Bazley against Temple for masses 1.2, 1 and 200 and charges −3/4, −1 and 20

In the 3D continuum (ħ = 1), three particles with masses 1.2, 1 and 200 and charges −3/4, −1 and 20 have
H = 5p₁²/12 + p₂²/2 + p₃²/400 + 3/(4r₁₂) − 15/r₁₃ − 20/r₂₃.
E is the bottom of the spectrum at zero total momentum.

Final and intermediate bounds are rounded outwards (lower ones down, upper ones up), with the masses around a fixed centre rounded up. Gaps come from the printed bounds.

1. Bazley's projection. Dropping p₃²/400 leaves the masses 1.2 and 1 around a fixed centre. Without 3/(4r₁₂) the ground state is exp(−18r₁₃ − 20r₂₃), at −135 − 200 = −335, and the next level is 405/4 higher. That alone gives E ≥ −335. The bare ground state has ⟨r₁₂⟩ = 3/36 + 3/40 − (3·18² + 7·18·20 + 3·20²)/(2·38³) ≤ 0.1156, so by Cauchy–Schwarz 3/(4r₁₂) is at least (3/4)/0.1156 times its projector. That lifts this one state and leaves the next level where it is.
E ≥ −335 + min((3/4)/0.1156, 405/4) = −94940/289 ≥ −328.513. It also shows that H's second level is at least −233.75.

2. Unscreened exponents. For ψ = exp(−17.9r₁₃ − 19.9r₂₃),
Hψ/ψ = −19998013/60000 + 37/(6000r₁₃) − 0.0005/r₂₃ + 3/(4r₁₂) − 1.78105·cos θ, with θ the angle at 3.
1/r₁₃ has mean and standard deviation 17.9, and 1/r₂₃ has 19.9; cos θ has mean 0 and variance 1/3. These are independent. Particle 2's cloud has the potential 1/r − (19.9 + 1/r)e^(−39.8r), and ⟨1/r₁₂²⟩ = ∫k dk/((1 + k²/1281.64)(1 + k²/1584.04))².
⟨1/r₁₂⟩ = 17.9·19.9·(17.9² + 3·17.9·19.9 + 19.9²)/37.8³ ≈ 11.77284
⟨1/r₁₂²⟩ = 2·356.21²·716.42/75.6² − 8·356.21⁴·ln(19.9/17.9)/75.6³ ≈ 236.6759, so Var(1/r₁₂) ≈ 98.076
⟨1/(r₁₂r₁₃)⟩ = 17.9²·19.9·57.7/37.8² ≈ 257.4847, so their covariance is about 46.751
⟨1/(r₁₂r₂₃)⟩ = 19.9²·17.9·55.7/37.8² ≈ 276.3317, so their covariance is about 42.052
⟨cos θ/r₁₂⟩ = 356.21²/37.8³ ≈ 2.3493
H's mean is −19998013/60000 + (37/6000)·17.9 − 0.0005·19.9 + (3/4)·11.77284, between −324.371 and −324.370, so E ≤ −324.370. Its variance, about ((37/6000)·17.9)² + (0.0005·19.9)² + 1.78105²/3 + (9/16)·98.076 + 0.00925·46.751 − 0.00075·42.052 − 2.671575·2.3493, is at most 50.37.
Temple's inequality, mean − variance/(second level − mean), gives E ≥ −324.371 − 50.37/(324.370 − 233.75) ≥ −324.927.

3. Screened exponents. For ψ = exp(−17.6r₁₃ − 19.7r₂₃),
Hψ/ψ = −7796551/24000 − 92/(375r₁₃) − 0.2015/r₂₃ + 3/(4r₁₂) − 1.7336·cos θ.
1/r₁₃ has mean and standard deviation 17.6, and 1/r₂₃ has 19.7.
⟨1/r₁₂⟩ = 17.6·19.7·(17.6² + 3·17.6·19.7 + 19.7²)/37.3³ ≈ 11.61194
⟨1/r₁₂²⟩ = 2·346.72²·697.85/78.33² − 8·346.72⁴·ln(19.7/17.6)/78.33³ ≈ 230.2679, so Var(1/r₁₂) ≈ 95.431
⟨1/(r₁₂r₁₃)⟩ = 17.6²·19.7·57/37.3² ≈ 250.0050, so their covariance is about 45.635
⟨1/(r₁₂r₂₃)⟩ = 19.7²·17.6·54.9/37.3² ≈ 269.5255, so their covariance is about 40.770
⟨cos θ/r₁₂⟩ = 346.72²/37.3³ ≈ 2.3165
H's mean is −7796551/24000 − (92/375)·17.6 − 0.2015·19.7 + (3/4)·11.61194, between −324.435 and −324.434, so E ≤ −324.434. Its variance, about ((92/375)·17.6)² + (0.2015·19.7)² + 1.7336²/3 + (9/16)·95.431 − 0.368·45.635 − 0.30225·40.770 − 2.6004·2.3165, is at most 53.95.
Temple's inequality gives E ≥ −324.435 − 53.95/(324.434 − 233.75) ≥ −325.030.

4. Retuned exponents, aimed at Temple's bound. For ψ = exp(−17.8r₁₃ − 19.8r₂₃),
Hψ/ψ = −4947133/15000 − 233/(3000r₁₃) − 0.101/r₂₃ + 3/(4r₁₂) − 1.7622·cos θ.
1/r₁₃ has mean and standard deviation 17.8, and 1/r₂₃ has 19.8.
⟨1/r₁₂⟩ = 17.8·19.8·(17.8² + 3·17.8·19.8 + 19.8²)/37.6³ ≈ 11.710125
⟨1/r₁₂²⟩ = 2·352.44²·708.88/75.2² − 8·352.44⁴·ln(19.8/17.8)/75.2³ ≈ 234.16259, so Var(1/r₁₂) ≈ 97.0356
⟨1/(r₁₂r₁₃)⟩ = 17.8²·19.8·57.4/37.6² ≈ 254.70730, so their covariance is about 46.2671
⟨1/(r₁₂r₂₃)⟩ = 19.8²·17.8·55.4/37.6² ≈ 273.45411, so their covariance is about 41.5936
⟨cos θ/r₁₂⟩ = 352.44²/37.6³ ≈ 2.33672
H's mean is −4947133/15000 − (233/3000)·17.8 − 0.101·19.8 + (3/4)·11.710125, between −324.409 and −324.408, so E ≤ −324.408. Its variance, about ((233/3000)·17.8)² + (0.101·19.8)² + 1.7622²/3 + (9/16)·97.0356 − 0.1165·46.2671 − 0.1515·41.5936 − 2.6433·2.33672, is at most 43.66.
Temple's inequality gives E ≥ −324.409 − 43.66/(324.408 − 233.75) ≥ −324.891.

Result: −324.891 ≤ E ≤ −324.434. Relative to the trial state's total binding, 324.434, the gaps are 3.3% (no repulsion), 1.3% (Bazley), 0.15% (Temple, unscreened exponents), 0.18% (Temple, screened exponents) and 0.14% (Temple, retuned exponents). A large basis gives −324.463 (uncertified), 0.428 above the lower bound and 0.029 below the upper. By Eckart's inequality, the ground state's weight in exp(−17.6r₁₃ − 19.7r₂₃) is at least (324.434 − 233.75)/(324.891 − 233.75) ≥ 0.9949.

Second case. Three particles with masses 1.2, 1 and 200 and charges −3/2, −1 and 20 have
H = 5p₁²/12 + p₂²/2 + p₃²/400 + 3/(2r₁₂) − 30/r₁₃ − 20/r₂₃.

1. Bazley's projection. Since p₃² = (p₁ + p₂)² = p₁²/2 − p₂² + 2((1/2)p₁ + p₂)², the kinetic energy is at least that of masses 1.20 and 1.01 around a fixed centre. Without 3/(2r₁₂) the ground state is exp(−36r₁₃ − 20.2r₂₃), at −540 − 202 = −742, and the next level is 303/2 higher. That alone gives E ≥ −742. The bare ground state has ⟨r₁₂⟩ = 3/72 + 3/40.4 − (3·36² + 7·36·20.2 + 3·20.2²)/(2·56.2³) ≤ 0.08719, so by Cauchy–Schwarz 3/(2r₁₂) is at least (3/2)/0.08719 times its projector.
E ≥ −742 + min((3/2)/0.08719, 303/2) ≥ −724.80. It also shows that H's second level is at least −590.5.

2. Unscreened exponents. For ψ = exp(−35.8r₁₃ − 19.9r₂₃),
Hψ/ψ = −17669179/24000 + 37/(3000r₁₃) − 0.0005/r₂₃ + 3/(2r₁₂) − 3.5621·cos θ, with θ the angle at 3.
1/r₁₃ has mean and standard deviation 35.8, and 1/r₂₃ has 19.9; cos θ has mean 0 and variance 1/3. These are independent. Particle 2's cloud has the potential 1/r − (19.9 + 1/r)e^(−39.8r), and ⟨1/r₁₂²⟩ = ∫k dk/((1 + k²/5126.56)(1 + k²/1584.04))².
⟨1/r₁₂⟩ = 35.8·19.9·(35.8² + 3·35.8·19.9 + 19.9²)/55.7³ ≈ 15.72732
⟨1/r₁₂²⟩ = 2·712.42²·1677.65/885.63² − 8·712.42⁴·ln(35.8/19.9)/885.63³ ≈ 429.0504, so Var(1/r₁₂) ≈ 181.70
⟨1/(r₁₂r₁₃)⟩ = 35.8²·19.9·75.6/55.7² ≈ 621.4848, so their covariance is about 58.447
⟨1/(r₁₂r₂₃)⟩ = 19.9²·35.8·91.5/55.7² ≈ 418.1190, so their covariance is about 105.15
⟨cos θ/r₁₂⟩ = 712.42²/55.7³ ≈ 2.9370
H's mean is −17669179/24000 + (37/3000)·35.8 − 0.0005·19.9 + (3/2)·15.72732, between −712.20 and −712.19, so E ≤ −712.19. Its variance, about ((37/3000)·35.8)² + (0.0005·19.9)² + 3.5621²/3 + (9/4)·181.70 + 0.037·58.447 − 0.0015·105.15 − 10.6863·2.9370, is at most 383.9.
Temple's inequality, mean − variance/(second level − mean), gives E ≥ −712.20 − 383.9/(712.19 − 590.5) ≥ −715.36.

3. Screened exponents. For ψ = exp(−35.6r₁₃ − 19r₂₃),
Hψ/ψ = −21379127/30000 − 233/(1500r₁₃) − 0.905/r₂₃ + 3/(2r₁₂) − 3.382·cos θ.
1/r₁₃ has mean and standard deviation 35.6, and 1/r₂₃ has 19.
⟨1/r₁₂⟩ = 35.6·19·(35.6² + 3·35.6·19 + 19²)/54.6³ ≈ 15.19907
⟨1/r₁₂²⟩ = 2·676.4²·1628.36/906.36² − 8·676.4⁴·ln(35.6/19)/906.36³ ≈ 401.5830, so Var(1/r₁₂) ≈ 170.57
⟨1/(r₁₂r₁₃)⟩ = 35.6²·19·73.6/54.6² ≈ 594.4922, so their covariance is about 53.405
⟨1/(r₁₂r₂₃)⟩ = 19²·35.6·90.2/54.6² ≈ 388.8467, so their covariance is about 100.06
⟨cos θ/r₁₂⟩ = 676.4²/54.6³ ≈ 2.8108
H's mean is −21379127/30000 − (233/1500)·35.6 − 0.905·19 + (3/2)·15.19907, between −712.57 and −712.56, so E ≤ −712.56. Its variance, about ((233/1500)·35.6)² + (0.905·19)² + 3.382²/3 + (9/4)·170.57 − 0.466·53.405 − 2.715·100.06 − 10.146·2.8108, is at most 388.8.
Temple's inequality gives E ≥ −712.57 − 388.8/(712.56 − 590.5) ≥ −715.76.

4. Retuned exponents, aimed at Temple's bound. For ψ = exp(−35.7r₁₃ − 19.5r₂₃),
Hψ/ψ = −725.29935 − 0.0715/r₁₃ − 0.4025/r₂₃ + 3/(2r₁₂) − 3.48075·cos θ.
1/r₁₃ has mean and standard deviation 35.7, and 1/r₂₃ has 19.5.
⟨1/r₁₂⟩ = 35.7·19.5·(35.7² + 3·35.7·19.5 + 19.5²)/55.2³ ≈ 15.49271
⟨1/r₁₂²⟩ = 2·696.15²·1654.74/894.24² − 8·696.15⁴·ln(35.7/19.5)/894.24³ ≈ 416.7287, so Var(1/r₁₂) ≈ 176.70
⟨1/(r₁₂r₁₃)⟩ = 35.7²·19.5·74.7/55.2² ≈ 609.2752, so their covariance is about 56.185
⟨1/(r₁₂r₂₃)⟩ = 19.5²·35.7·90.9/55.2² ≈ 404.9703, so their covariance is about 102.86
⟨cos θ/r₁₂⟩ = 696.15²/55.2³ ≈ 2.8813
H's mean is −725.29935 − 0.0715·35.7 − 0.4025·19.5 + (3/2)·15.49271, between −712.47 and −712.46, so E ≤ −712.46. Its variance, about (0.0715·35.7)² + (0.4025·19.5)² + 3.48075²/3 + (9/4)·176.70 − 0.2145·56.185 − 1.2075·102.86 − 10.44225·2.8813, is at most 303.4.
Temple's inequality gives E ≥ −712.47 − 303.4/(712.46 − 590.5) ≥ −714.96.

Result: −714.96 ≤ E ≤ −712.56. Relative to the trial state's total binding, 712.56, the gaps are 4.1% (no repulsion), 1.7% (Bazley), 0.39% (Temple, unscreened exponents), 0.45% (Temple, screened exponents) and 0.34% (Temple, retuned exponents). A large basis gives −712.66 (uncertified). By Eckart's inequality, the ground state's weight in exp(−35.6r₁₃ − 19r₂₃) is at least (712.56 − 590.5)/(714.96 − 590.5) ≥ 0.980.